Free energy of the four-state Potts ferromagnet on the bilayer trellis lattice with two types of bond

The infinite bilayer trellis lattice has sites A, B, C and D in each cell (x,y). With a bare letter meaning cell 0, the bonds of type 1 are the translates of A–A(1,0), A–B, A–C, A–C(−1,0), B–B(1,0), B–D, B–D(−1,0), C–C(1,0), C–D and D–D(1,0); those of type 2 are the translates of A–C(0,−1) and B–D(0,−1). Each site has one of the colours a, b, c, d, and δᵢⱼ is 1 for equal colours and 0 otherwise. The Boltzmann weight has a factor (3/2)^δᵢⱼ for each bond of type 1 and (8/7)^δᵢⱼ for each bond of type 2. Z sums these weights on a box of N sites with free boundaries. Bound p = lim (ln Z)/N, which is −βf per site.

Bounds are rounded outwards (lower ones down, upper ones up). Gaps and percentages come from the printed numbers.

The best product state found is uniform. By Gibbs–Bogoliubov, p is at least any state's entropy plus its mean log weight, here ln 4 + (5/8) ln(3/2) + (1/8) ln(8/7), so p ≥ 1.6564.

Order the sites by y, then x, then letter, and write the weight as a product of one factor W per site, which depends on that site and on a few earlier ones, its shield. Summing over the last site turns its W into a number R(shield), and so on backwards, so each site multiplies Z by between min R and max R. Moving a positive factor from some sites in one W to their translates in another leaves p unchanged, and can make R more even. Each site is numbered 0, and its shield 1, 2, … is the first k of its list, but always includes those before the semicolon, with which it interacts.
A: C(−1,0), A(−1,0), C(0,−1); D(−1,0), B(−1,0), C(1,−1), D(0,−1)
B: A, D(−1,0), B(−1,0), D(0,−1); D(1,−1), C(−1,0), D(2,−1)
C: A, C(−1,0); B, D(−1,0), C(1,−1), C(2,−1), D(1,−1)
D: C, B, D(−1,0); D(1,−1), A, D(2,−1), C(1,−1)
Shield states are listed up to permuting the colours.

With nothing moved, only the sites that interact with site 0 matter.
A: W = (3/2)^(δ₀₁ + δ₀₂) · (8/7)^δ₀₃, so R(aaa) = 18/7 + 3 = 39/7, R(aab) = 9/4 + 8/7 + 2 = 151/28, R(aba) = R(abb) = 12/7 + 3/2 + 2 = 73/14, R(abc) = 2×3/2 + 8/7 + 1 = 36/7.
B: W = (3/2)^(δ₀₁ + δ₀₂ + δ₀₃) · (8/7)^δ₀₄, so R(aaaa) = 27/7 + 3 = 48/7, R(aaab) = 365/56, R(aaba) = R(abaa) = R(abbb) = 85/14, R(aabb) = R(abab) = R(abba) = 167/28, R(aabc) = R(abac) = R(abbc) = 165/28, R(abca) = R(abcb) = R(abcc) = 40/7, R(abcd) = 3×3/2 + 8/7 = 79/14.
C: W = (3/2)^(δ₀₁ + δ₀₂), so R(aa) = 9/4 + 3 = 21/4, R(ab) = 2×3/2 + 2 = 5.
D: W = (3/2)^(δ₀₁ + δ₀₂ + δ₀₃), so R(aaa) = 27/8 + 3 = 51/8, R(aab) = R(aba) = R(abb) = 9/4 + 3/2 + 2 = 23/4, R(abc) = 3×3/2 + 1 = 11/2.
Hence 36/7 × 79/14 × 5 × 11/2 ≤ e^(4p) ≤ 39/7 × 48/7 × 21/4 × 51/8, and 1.670 ≤ p ≤ 1.789.

At k = 2, move factors from 1,2 of A to 0,1 of C; 2,3 of B to 0,2 of D; 1,2 of C to 0,1 of A and 2,3 of D to 0,2 of B.
A: W = (3/2)^(δ₀₁ + δ₀₂) · (8/7)^δ₀₃ · (14/15)^(−δ₀₁ + δ₁₂), so R(aaa) = 18/7 + 3×14/15 = 188/35, R(aab) = 9/4 + 16/15 + 2×14/15 = 311/60, R(aba) = 90/49 + 3/2 + 2 = 523/98, R(abb) = 45/28 + 12/7 + 2 = 149/28, R(abc) = 45/28 + 3/2 + 8/7 + 1 = 21/4.
B: W = (3/2)^(δ₀₁ + δ₀₂ + δ₀₃) · (8/7)^δ₀₄ · (15/16)^(−δ₀₂ + δ₂₃), so R(aaaa) = 27/7 + 3×15/16 = 747/112, R(aaab) = 177/28, R(aaba) = 437/70, R(aabb) = 214/35, R(aabc) = 423/70, R(abaa) = 216/35, R(abab) = 851/140, R(abac) = 839/140, R(abba) = 321/56, R(abbb) = 1311/224, R(abbc) = 45/32 + 9/4 + 15/14 + 15/16 = 1269/224, R(abca) = R(abcc) = 407/70, R(abcb) = 204/35, R(abcd) = 201/35.
C: W = (3/2)^(δ₀₁ + δ₀₂) · (15/14)^(δ₀₁ − δ₁₂), so R(aa) = 9/4 + 3×14/15 = 101/20, R(ab) = 45/28 + 3/2 + 2 = 143/28.
D: W = (3/2)^(δ₀₁ + δ₀₂ + δ₀₃) · (16/15)^(δ₀₂ − δ₂₃), so R(aaa) = 27/8 + 3×15/16 = 99/16, R(aab) = 12/5 + 3/2 + 2 = 59/10, R(aba) = 9/4 + 8/5 + 2 = 117/20, R(abb) = 45/32 + 9/4 + 2×15/16 = 177/32, R(abc) = 2×3/2 + 8/5 + 1 = 28/5.
Hence 311/60 × 1269/224 × 101/20 × 177/32 ≤ e^(4p) ≤ 188/35 × 747/112 × 143/28 × 99/16, and 1.677 ≤ p ≤ 1.758.

At k = 5, move factors from 1,2 of A to 0,1 of C; 1,2 of B to 0,4 of A; 1,3 of B to 0,5 of A; 2,3 of B to 0,2 of D; 1,2 of C to 0,1 of A; 2,3 of D to 0,2 of B; 1,2 of D to 0,3 of C and 1,3 of D to 0,4 of C.
A: W = (3/2)^(δ₀₁ + δ₀₂) · (8/7)^δ₀₃ · (18/19)^(−δ₀₅ + δ₁₂) · (17/16)^δ₀₄ · (18/17)^δ₀₁. The 51 sums run from R(aabcd) = 2.2570 + 1.0827 + 1.0066 + 1 ≈ 5.346 to R(aaaaa) = 2.8929 + 3×0.9474 ≈ 5.735.
B: W = (3/2)^(δ₀₁ + δ₀₂ + δ₀₃) · (8/7)^δ₀₄ · (16/17)^(−δ₀₂ + δ₁₂ + δ₂₃) · (18/19)^δ₁₃. The 51 sums run from R(aaaba) = 3.0093 + 0.9591 + 2×0.8392 ≈ 5.647 to R(aaaaa) = 3.4392 + 3×0.8392 ≈ 5.957.
C: W = (3/2)^(δ₀₁ + δ₀₂) · (19/18)^δ₀₁ · (17/18)^δ₁₂ · (17/16)^δ₀₃ · (20/19)^δ₀₄. The 51 sums run from R(aabca) = 2.2431 + 1.0035 + 0.9942 + 0.9444 ≈ 5.185 to R(aaaaa) = 2.5087 + 3×0.9444 ≈ 5.342.
D: W = (3/2)^(δ₀₁ + δ₀₂ + δ₀₃) · (17/16)^(δ₀₂ − δ₁₂ − δ₂₃) · (19/20)^δ₁₃. The 51 sums run from R(aaaaa) = 3.0176 + 3×0.8415 ≈ 5.542 to R(abcaa) = 2×1.500 + 1.594 + 1 = 5.594.
Hence, rounding outwards, 5.346 × 5.646 × 5.185 × 5.542 ≤ e^(4p) ≤ 5.735 × 5.957 × 5.343 × 5.594, and 1.691 ≤ p ≤ 1.733.

Next, arbitrary moved factors are optimized for each side separately, the lower one by a local search. The upper bound is then the Markov entropy decomposition, which replaces the entropy per site by that of a site given its shield. Gaps are relative to Δ = p − 1.6564, the gain over uniformly random states, which is 0.0478 at the midpoint of the best bounds.
k | shield states | p ≥ | p ≤ | gap/Δ | time
2 | 27 | 1.685 | 1.742 | 119% | 0.1 s
3 | 30 | 1.688 | 1.736 | 100% | 0.1 s
4 | 60 | 1.695 | 1.726 | 65% | 0.1 s
5 | 204 | 1.700 | 1.713 | 27% | 0.2 s
6 | 748 | 1.7018 | 1.7082 | 13% | 0.5 s
7 | 2,860 | 1.7030 | 1.7054 | 5.0% | 3 s

The Bethe approximation, 1.6983, lies 9.8% of Δ below the best lower bound. At k = 5, the upper bound is 1.789 with nothing moved, no better with one-site factors, 1.715 with pairs and 1.713 with triples, as with all factors.

The local distribution that attains the k = 7 upper bound has, uncertified, ⟨δᵢⱼ⟩ = 0.357 on type 1 and ⟨δᵢⱼ⟩ = 0.301 on type 2, against 0.250 and 0.250 in the product state. With the weight (8/7)^(δᵢⱼ) changed to w^(δᵢⱼ), w = 20/21 gives p ≤ 1.6806 and w = 48/35 gives p ≤ 1.7348. As p is convex in ln w, with slope (1/2)⟨δᵢⱼ⟩ on type 2, chords to p ≥ 1.7030 prove 0.24 ≤ ⟨δᵢⱼ⟩ ≤ 0.35, averaged over bonds of type 2.